A moment bootstrap for the Kondo lattice model on the two-leg ladder at n = 1

Spin-½ electrons move on an infinite one-dimensional lattice with sites A and B in each cell. Each site i also has a localized spin ½, labelled i′. Each cell's bonds, with the far end's cell offset in brackets, are of two types:
  α (legs): A–A(1), B–B(1), with t = 1
  β (rungs): A–B, with t = 0.7
Each site has three bonds.

  H = −Σ_bonds t T_ij + Σ_sites J_K S_i·S_i′,

with T_ij = Σ_σ (c†_iσ c_jσ + h.c.), q_i = n_i − 1 and S_i the spin at i. Here J_K = 4. There is n = 1 electron per site, and e is the ground-state energy per site. Which families of operators raise the lower bound on e most?

Bounds on e are rounded outwards (lower ones down, upper ones up). Gaps and percentages come from the rounded bounds.

For any operators O_a, the matrix ⟨O_a† O_b⟩ is positive semidefinite. The expectation values (moments) of a ground state averaged over the symmetries of H, particle–hole included, obey this. So the least energy of all symmetric moments that do, and that have the given density, is a lower bound, which a sum of squares certifies. Sites are named by position, so B1 is site B of cell 1. The equation of motion
  [c↑(A1), H] = −[c↑(A0) + c↑(A2)] − 0.7 c↑(B1) + 2(S(A1′)·σ c(A1))↑
suggests which O to try, with σ the Pauli matrices.

Positive density matrices on single bonds, kept throughout, give e ≥ −3.71367. At that optimum the amplitudes g = ⟨c†_i↑ c_j↑⟩ around the unprimed orbital of a site have Σg² = 3 × 0.285² ≈ 0.244, within Pauli's limit ⟨n↑⟩(1 − ⟨n↑⟩) = 0.500 × 0.500 ≈ 0.250. Operators are taken from windows: those of radius 0 to 5, counted in bonds, around the site A0 hold 1, 4, 8, 12, 16 and 20 sites. Taking as O every c_i and c†_i in the largest window gives −3.69376. That optimum has Σg² = 3 × 0.237² ≈ 0.169. The orbital is empty, spin up, spin down or doubly occupied with probabilities 0.0776, 0.4224, 0.4224 and 0.0776, for which Cauchy–Schwarz allows 0.4224(√0.0776 + √0.0776)² ≈ 0.131, so no state has these moments. Adding b_iσ = (2n_i,−σ − 1)c_iσ and S_i′ c_i gives −3.26706. With windows of radius 0, 1, 2, 3 and 5 this bound is −3.71367, −3.27445, −3.26729, −3.26707 and −3.26706.

Upper bounds come from trial states. Uncorrelated sites, filled at random so as to minimize just the on-site terms, have energy −3. A Fermi sea among frozen local spins (hardly any net spin) gives e ≤ −1.76043. Matrix-product states of bond dimension 16, 40 and 100 give e ≤ −3.19773, −3.20927 and −3.20986. A gap is the distance from a lower bound to −3.20986, relative to the energy −3 + 3.20986 = 0.20986 gained over the uncorrelated sites.

Each round now tries every remaining family and keeps the best. One-site operators fill the window of radius 3, and the others that of radius 2, which has 9 bonds. Here a pair i, j is a bond; l is two bonds from i. Adjoints and all spin components are included, and an index may be primed. A ground state also has ⟨[H, O]⟩ = 0, which is tried for number-conserving O of low degree whose equation needs no new moments. Trials above a size limit were skipped. Each entry is the rise of the rounded lower bound, in percent of the distance 0.05720 from −3.26706 to the upper bound, and 0 stands for anything under 0.05.
family | new moments at first | round 1 | round 2 | round 3 | round 4 | round 5
{n_i, n_i², S_i S_i′, S_i, c†_i c_j} | 166 | 1.3 | 0.8 | 0.3 | 0.3 | kept
{c_i c_i, c_i c_j} | 32 | 1.3 | 0 | 0 | 0 | 0
q_i c_j | 71 | 1.3 | 1.8 | 0.8 | not tried | not tried
S_i c_j | 256 | 85.7 | kept | kept | kept | kept
c†_i c_j c_j | 70 | 1.2 | 1.3 | 0.2 | not tried | not tried
S_i S_j | 290 | 0 | 0 | 0 | not tried | not tried
q_i q_j | 12 | 0 | 0 | 0 | 0 | not tried
S_i b_j | 256 | 59.7 | 4.7 | 2.7 | kept | kept
q_i c_l | 96 | 0 | 0 | 0 | not tried | not tried
S_i c_l | 356 | 2.8 | 6.2 | kept | kept | kept
S_i S_l | 410 | 0 | 1.0 | 0 | not tried | not tried
⟨[H, O]⟩ = 0 | 0 | no equations | 0 | 0.1 | 0 | 0.2
Once S_i c_j is in, the gain from S_i c_l grows from 2.8% to 6.2%. Once S_i c_j is in, the gain from S_i S_l grows from 0% to 1.0%. Most of what S_i b_j offered in round 1 is also supplied by S_i c_j.

In the ladder each row adds to those above it. The last columns are some uncertified means at one optimum. Sums and limits use their unrounded values.
added | moments | largest matrix | seconds for this solve alone | lower bound | gap | S_i·S_i′ | T_ij on α | T_ij on β | Σg² | its Cauchy–Schwarz limit
bonds only | 48 | 10 | <0.1 | −3.71367 | 240% | −0.544 | 1.140 | 1.140 | 0.244 | 0.164
c_i | 56 | 20 | <0.1 | −3.69376 | 231% | −0.603 | 0.948 | 0.948 | 0.169 | 0.131
{b_i, S_i′ c_i} | 108 | 60 | 0.1 | −3.26706 | 27% | −0.688 | 0.418 | 0.279 | 0.027 | 0.052
S_i c_j | 364 | 96 | 0.4 | −3.21806 | 3.9% | −0.691 | 0.367 | 0.251 | 0.021 | 0.065
S_i c_l | 828 | 136 | 2 | −3.21452 | 2.2% | −0.693 | 0.357 | 0.240 | 0.020 | 0.063
S_i b_j | 1436 | 172 | 6 | −3.21296 | 1.5% | −0.694 | 0.354 | 0.236 | 0.019 | 0.063
{n_i, n_i², S_i S_i′, S_i, c†_i c_j} | 1573 | 172 | 6 | −3.21279 | 1.4% | −0.694 | 0.353 | 0.235 | 0.019 | 0.063
⟨[H, O]⟩ = 0 | 1573 | 172 | 8 | −3.21270 | 1.4% | −0.694 | 0.353 | 0.236 | 0.019 | 0.063

From the bound −3.21270 after round 5, leaving out {b_i, S_i′ c_i} costs 0.06012; S_i c_j costs 0.01704; c_i costs 0.01252; S_i c_l costs 0.00186; S_i b_j costs 0.00153; {n_i, n_i², S_i S_i′, S_i, c†_i c_j} costs 0.00025; ⟨[H, O]⟩ = 0 costs 0.00009.

Result: −3.21270 ≤ e ≤ −3.20986, a gap of 1.4%.